The best shape of cluster for the Hubbard model on a two-dimensional net with four-rings, hexagons and three sites per cell at n = 5/6

Spin-½ electrons move on an infinite two-dimensional lattice with sites A, B and C in each cell. Each cell's bonds, with the far end's cell offset in brackets, are of three types:
  α: A–B, B–A(1,1)
  β: B–C, C–B(1,1)
  γ: C–C(0,1)
Coordination numbers are 2 for A, and 4 for B and C.

  H = −Σ_bonds t T_ij + Σ_sites U d_i,

with T_ij = Σ_σ (c†_iσ c_jσ + h.c.), n_i = n_i↑ + n_i↓ and d_i = n_i↑ n_i↓. Here t = 1 and U = 6. There are n = 5/6 electrons per site, or 5/2 per cell, and e is the ground-state energy per site.

Which of these clusters of six sites gives the highest lower bound on e? Sites are named by position, so B10 is site B of cell (1,0).
  (a) B00 C00 C01 C02 C03 A11
  (b) C00 B01 C01 C02 C03 A12
  (c) A00 B00 C00 C01 C02 A11
  (d) C00 C01 A11 B11 C11 B12
  (e) C00 C01 A11 B11 C11 A22
  (f) B00 C00 B01 C01 A11 A12
  (g) A00 B00 C00 C01 A11 B11
  (h) B00 C00 C01 A11 B11 C11
  (i) B00 C00 B01 C01 A11 B11

Bounds are rounded outwards (lower ones down, upper ones up). Gaps come from the printed numbers.

Averaging a ground state over the lattice's symmetries keeps its energy and gives equivalent terms equal means. So if a cluster operator h has the same total coefficient, for each type of term, as one cell of H − μ Σ n_i, then 3e − 2.5μ = ⟨h⟩, which is at least the lowest level λ of h over all sectors of particle number and Sᶻ. Each bound has its own best μ, and a cluster's means refer to a mixture of the lowest states of h with the right density. A cell has two α bonds, two β bonds and one γ bond, so with the sites numbered as listed, equal weights are:
cluster | bonds | shape | weight of a bond (α, β, γ) | of a site (A, B, C)
(a) | α 16, β 12, γ 23 34 45 | path | 2, 2, 1/3 | 1, 1, 1/4
(b) | α 26, β 23, γ 13 34 45 | tree | 2, 2, 1/3 | 1, 1, 1/4
(c) | α 12 26, β 23, γ 34 45 | tree | 1, 2, 1/2 | 1/2, 1, 1/3
(d) | α 34, β 14 26 45, γ 12 | tree | 2, 2/3, 1 | 1, 1/2, 1/3
(e) | α 34 46, β 14 45, γ 12 | tree | 1, 1, 1 | 1/2, 1, 1/3
(f) | α 15 36, β 12 34, γ 24 | path | 1, 1, 1 | 1/2, 1/2, 1/2
(g) | α 12 25 56, β 23 36, γ 34 | 4-ring, two dangling sites | 2/3, 1, 1 | 1/2, 1/2, 1/2
(h) | α 14 45, β 12 25 56, γ 23 | 4-ring, two dangling sites | 1, 2/3, 1 | 1, 1/2, 1/3
(i) | α 15 56, β 12 26 34, γ 24 | 4-ring, two dangling sites | 1, 2/3, 1 | 1, 1/3, 1/2

Upper bounds come from trial states. Uncorrelated sites, filled at random so as to minimize just the on-site terms, have energy 0. A Hartree–Fock state in a doubled cell (local spins up to 0.45, a net spin of 0.08 per site, densities that differ by up to 0.41 on equivalent sites) gives e ≤ −0.6761. Separate strips holding 9/10 of the bonds, in matrix-product states of bond dimension 120, give e ≤ −0.7610. A gap is the distance from a lower bound to −0.7610, relative to the energy 0.7610 gained over the uncorrelated sites.

Each bound is at its best μ. N lists the particle numbers in one optimal mixture, with uncertified probabilities.
cluster | equal weights | optimized weights | gap | N | seconds
(a) | −1.5715 | −1.4972 | 97% | 4 (0.14), 5 (0.82), 6 (0.04) | 0.6
(b) | −1.5544 | −1.4453 | 90% | 4 (0.20), 5 (0.77), 6 (0.03) | 0.7
(c) | −1.4037 | −1.3167 | 73% | 4 (0.063), 5 (0.882), 6 (0.055) | 0.6
(d) | −1.5580 | −1.3999 | 84% | 5 (0.942), 6 (0.055), others (0.003) | 0.7
(e) | −1.2784 | −1.2221 | 61% | 5 (0.86), 6 (0.14) | 0.5
(f) | −1.4654 | −1.4654 | 93% | 5 | 0.2
(g) | −1.1744 | −1.1227 | 48% | 5 | 0.7
(h) | −1.2541 | −1.1368 | 49% | 4 (0.05), 5 (0.81), 6 (0.14) | 0.7
(i) | −1.2103 | −1.1320 | 49% | 4 (0.20), 5 (0.72), 6 (0.08) | 0.5

Cluster (g) is best either way. Here a cluster with more bonds always gives the better optimized bound. Reweighting helps (d) most, by 0.1581.

The weights of (a), at μ = 1.09, round to
  h = −2 T_16 − 2 T_12 − 0.79 T_23 − 0.15 T_34 − 0.06 T_45 + 6 d_6 + 6 d_1 + 4.46 d_2 + 1.32 d_3 + 0.24 d_4 − 0.02 d_5 − 1.09 n_6 − 1.09 n_1 − 0.9 n_2 − 0.16 n_3 − 0.05 n_4 + 0.02 n_5.
With 0, 1, 2, … electrons the lowest levels are about 0.00, −3.91, −6.50, −7.04, −7.217, −7.216, −7.218, −7.09, −6.83, −5.25, −1.98, 3.96, 11.46. The proved minimum gives e ≥ [−7.2184 + 1.09 × 2.5]/3 = −1.4978. A separate certificate, not shown, has less rounded coefficients, and its own minimum over all particle numbers gives −1.4972.

The weights of (i), at μ = 1.2, round to
  h = −2(T_15 + T_56)/2 − 1.88(T_12 + T_26)/2 − 0.12 T_34 − T_24 + 6 d_5 + 5.88(d_1 + d_6)/2 + 0.12 d_3 + 4.23 d_2 + 1.77 d_4 − 1.2 n_5 − 1.17(n_1 + n_6)/2 − 0.03 n_3 − 1.06 n_2 − 0.14 n_4.
The levels are about 0.00, −2.92, −5.31, −6.13, −6.396, −6.397, −6.395, −6.25, −4.48, −2.39, 0.55, 5.19, 10.80. The proved minimum gives e ≥ [−6.3967 + 1.2 × 2.5]/3 ≥ −1.1323. A separate certificate with less rounded coefficients gives −1.1320.

For (g), at μ = 1.07, h is the sum over rows of the coefficient times the average of the operators.
operators | equal share | mean at equal shares (uncertified) | optimized coefficient, rounded
T_ij on α bonds, total −2:
  T_12 | 1/3 | 1.15 | −0.26
  T_25 | 1/3 | 0.77 | −0.92
  T_56 | 1/3 | 0.71 | −0.82
T_ij on β bonds, total −2:
  T_23 | 1/2 | 0.65 | −1.07
  T_36 | 1/2 | 0.98 | −0.93
d_i on A, total 6:
  d_1 | 1/2 | 0.04 | 0.6
  d_5 | 1/2 | 0.03 | 5.4
d_i on B, total 6:
  d_2 | 1/2 | 0.09 | 3.64
  d_6 | 1/2 | 0.04 | 2.36
d_i on C, total 6:
  d_3 | 1/2 | 0.12 | 4.7
  d_4 | 1/2 | 0.06 | 1.3
n_i on A, total −1.07:
  n_1 | 1/2 | 0.89 | −0.12
  n_5 | 1/2 | 0.78 | −0.95
n_i on B, total −1.07:
  n_2 | 1/2 | 0.87 | −0.63
  n_6 | 1/2 | 0.73 | −0.44
n_i on C, total −1.07:
  n_3 | 1/2 | 0.88 | −1.17
  n_4 | 1/2 | 0.83 | 0.1
The terms that leave no choice add −T_34.
The levels are about 0.00, −2.86, −5.10, −5.75, −6.019, −6.043, −5.98, −5.38, −3.80, −1.70, 1.37, 6.16, 11.58. The proved minimum gives e ≥ [−6.0434 + 1.07 × 2.5]/3 = −1.1228. A separate certificate with less rounded coefficients gives −1.1227. Equal weights let ⟨T_12⟩ exceed ⟨T_56⟩ by 0.44, and the optimum brings both to about 0.86.

The gap 0.3617 of (g) splits among the terms of H by the difference of their uncertified means:
term | coefficient per site | mean in the bound | in the best trial state | part of the gap
T_ij on α bonds | −2/3 | 0.8591 | 0.6664 | 0.128
T_ij on β bonds | −2/3 | 0.7237 | 0.6396 | 0.056
T_ij on γ bonds | −1/3 | 1.3850 | 0.4887 | 0.299
d_i on A | 2 | 0.0384 | 0.0294 | −0.018
d_i on B | 2 | 0.0485 | 0.0553 | 0.014
d_i on C | 2 | 0.1103 | 0.0516 | −0.117

Two shapes can share H, each adding its own λ. Pairing (g) with (b) gives −1.1018, with (a) −1.1125, with (c) −1.1178 and with (i) −1.1221, and pairing it with (d), (e), (f) or (h) gains nothing at this precision.

Result: −1.1018 ≤ e ≤ −0.7610, a gap of 45%. The lower bound comes from pairing (g) with (b), by a separate certificate that is not shown. The best mean-field energy found, −0.6761, is too high by 0.0849 to 0.4257.

With U tripled, the optimized bounds become (a) −0.9989, (b) −0.9667, (c) −0.9175, (d) −0.9370, (e) −0.8605, (f) −0.9849, (g) −0.7902, (h) −0.7817 and (i) −0.7931, so now (h) is best.